Casimir bounds for Fe₆ as a sulfide-bridged prismane

All 6 sites are Fe³⁺ (s = 5/2). H = Σ J Sᵢ·Sⱼ over 12 bonds (model values, cm⁻¹):
J = 300 on 1–3, 1–5, 2–4, 2–6, 3–5, 4–6
J = 200 on 1–2, 1–6, 2–3, 3–4, 4–5, 5–6
Bound E₀, the lowest of its 46,656 energies, by splitting H into solvable pieces.

Bounds are rounded outwards (lower ones down, upper ones up). Gaps, the slack and its shares come from the printed numbers.

If H is a sum of pieces, E₀ is at least the sum of their lowest eigenvalues. S(A) sums the spins on the sites A, so S(A)² = Σ s(s+1) + 2Σ Sᵢ·Sⱼ. Two such spins of sizes a and b, coupled to c (written a ⊗ b → c), have S(A)·S(B) = [c(c+1) − a(a+1) − b(b+1)]/2. Images are under the 12 symmetries generated by (2 6)(3 5) and (1 2 3 4 5 6).

Minimizing each bond, E₀ ≥ −6×200×(5/2)×(5/2 + 1) − 6×300×(5/2)×(5/2 + 1) = −26250. That would need S₁·S(2,3,5,6) = −4×8.75 = −35, below its minimum −27.5.

A star is a site with some of its neighbours. A linear program shares the couplings among stars:
  50 S₁·S(2,3,5,6) ≥ −50×(5/2)×(10 + 1) = −1375 [6 images]
  50 S₁·S(2,3,5) ≥ −50×(5/2)×(15/2 + 1) = −1062.5 [12 images]
Pairs in several pieces get their full J: 4×50 = 200 on 1–2; 6×50 = 300 on 1–3 (and pairs equivalent by symmetry). So E₀ ≥ −6×1375 − 12×1062.5 = −21000. No weights do better: ⟨Sᵢ·Sⱼ⟩ = −6.25 on 1–2, 1–6, 2–3, 3–4, 4–5, 5–6; −7.5 on 1–3, 1–5, 2–4, 2–6, 3–5, 4–6 obeys all such inequalities at this energy. But it makes S(1,3,5)² = 26.25 + 2×(−3×7.5) = −18.75, below its minimum 0.75.

Adding triangles:
  50 S(1,2,3)² ≥ 50×(1/2)×(3/2) = 37.5; likewise S(1,2,6)², S(1,5,6)², S(2,3,4)², S(3,4,5)² and S(4,5,6)²
  100 S(1,3,5)² ≥ 100×(1/2)×(3/2) = 75; likewise S(2,4,6)²
Pairs in several pieces get their full J: 2×100 = 200 on 1–2; 200 + 100 = 300 on 1–3 (and pairs equivalent by symmetry). Subtract the squares' s(s+1) terms, 1500×8.75 = 13125. So E₀ ≥ 6×37.5 + 2×75 − 13125 = −12750. Bicliques such as S(1,4)·S(2,3,5,6) gain nothing.

S(A)², S(B)² and S(A)·S(B) commute, so mixed pieces are solvable too, bonded or not:
  34 S₁·S(2,3,5,6) + 8 S(2,3,5,6)² is least at 5/2 ⊗ 5 → 5/2: 34×(−15) + 8×30 = −270 [6 images]
  50 S(1,3)·S(2,5) + 50 S(1,3)² − 16 S(2,5)² is least at 3 ⊗ 5 → 2: 50×(−18) + 50×12 − 16×30 = −780 [6 images]
Pairs in several pieces get their full J: 2×50 + 2×34 + 2×16 = 200 on 1–2; 100 + 2×50 + 2×34 + 2×16 = 300 on 1–3; 4×16 − 2×32 = 0 on 1–4 (and pairs equivalent by symmetry). Subtract the squares' s(s+1) terms, 600×8.75 = 5250. So E₀ ≥ −6×270 − 6×780 − 5250 = −11550.

Any state's mean energy bounds E₀ from above. A collinear state with 2, 5 down frustrates 1–3, 1–6, 3–4, 4–6 and gives −4×1875 − 4×1250 + 2×1250 + 2×1875 = −6250. In a coupled state Sᵢ acts as gᵢS(A) (projection theorem), with g = 1 at first. Joining A to B adds the energy K times the product S(A)·S(B), where K = Σ J gᵢgⱼ over the bonds between them:
  Align S(1,4) to 5: g = 1/2.
  Align S(2,5) to 5: g = 1/2.
  Align S(3,6) to 5: g = 1/2.
  S(2,5) with S(3,6), 5 ⊗ 5 → 5: product (30 − 30 − 30)/2 = −15, K = 2×200×(1/2)×(1/2) + 2×300×(1/2)×(1/2) = 250, energy −3750; g scales by 1/2 and 1/2.
  S(1,4) with S(2,3,5,6), 5 ⊗ 5 → 0: product (0 − 30 − 30)/2 = −30, K = 4×200×(1/4)×(1/2) + 4×300×(1/4)×(1/2) = 250, energy −7500.
So E₀ ≤ −3750 − 7500 = −11250, with S = 0.

method | certified E₀ | relative gap to −11293
12 bonds | ≥ −26250 | 132%
+ 66 stars | ≥ −21000 | 86%
+ 8 triangles | ≥ −12750 | 13%
+ 30 bicliques | ≥ −12750 | 13%
12 pieces as above | ≥ −11550 | 2.3%
SDP, ⟨O†O⟩ ≥ 0 for O linear in the spins (3 moments, <0.1 s) | ≥ −13126 | 16%
SDP, O quadratic (20 moments, <0.1 s) | ≥ −11316 | 0.20%
collinear | ≤ −6250 | 45%
coupled | ≤ −11250 | 0.38%
diagonalization (blocks ≤ 609, 0.5 s) | −11294 to −11293 | 0

Uncertified ⟨Sᵢ·Sⱼ⟩, averaged over images, in the ground state (coupled state in brackets): −3.59 (−3.75) on 1–2, −3.88 (−3.75) on 1–3. The last split's slack, −11293 + 11550 = 257, divides among its pieces by how far their means in that state (from unrounded correlations) exceed their minima:
piece | mean | minimum | share with images
50 S(1,3)·S(2,5) + 50 S(1,3)² − 16 S(2,5)² | −738.3 | −780 | 97%
34 S₁·S(2,3,5,6) + 8 S(2,3,5,6)² | −269.0 | −270 | 2%
Rounding makes the shares total 99%.

Diagonalization finds S = 0 for the ground state. It puts other total spins, led by 1, above −11044, so at least 249 cm⁻¹ higher.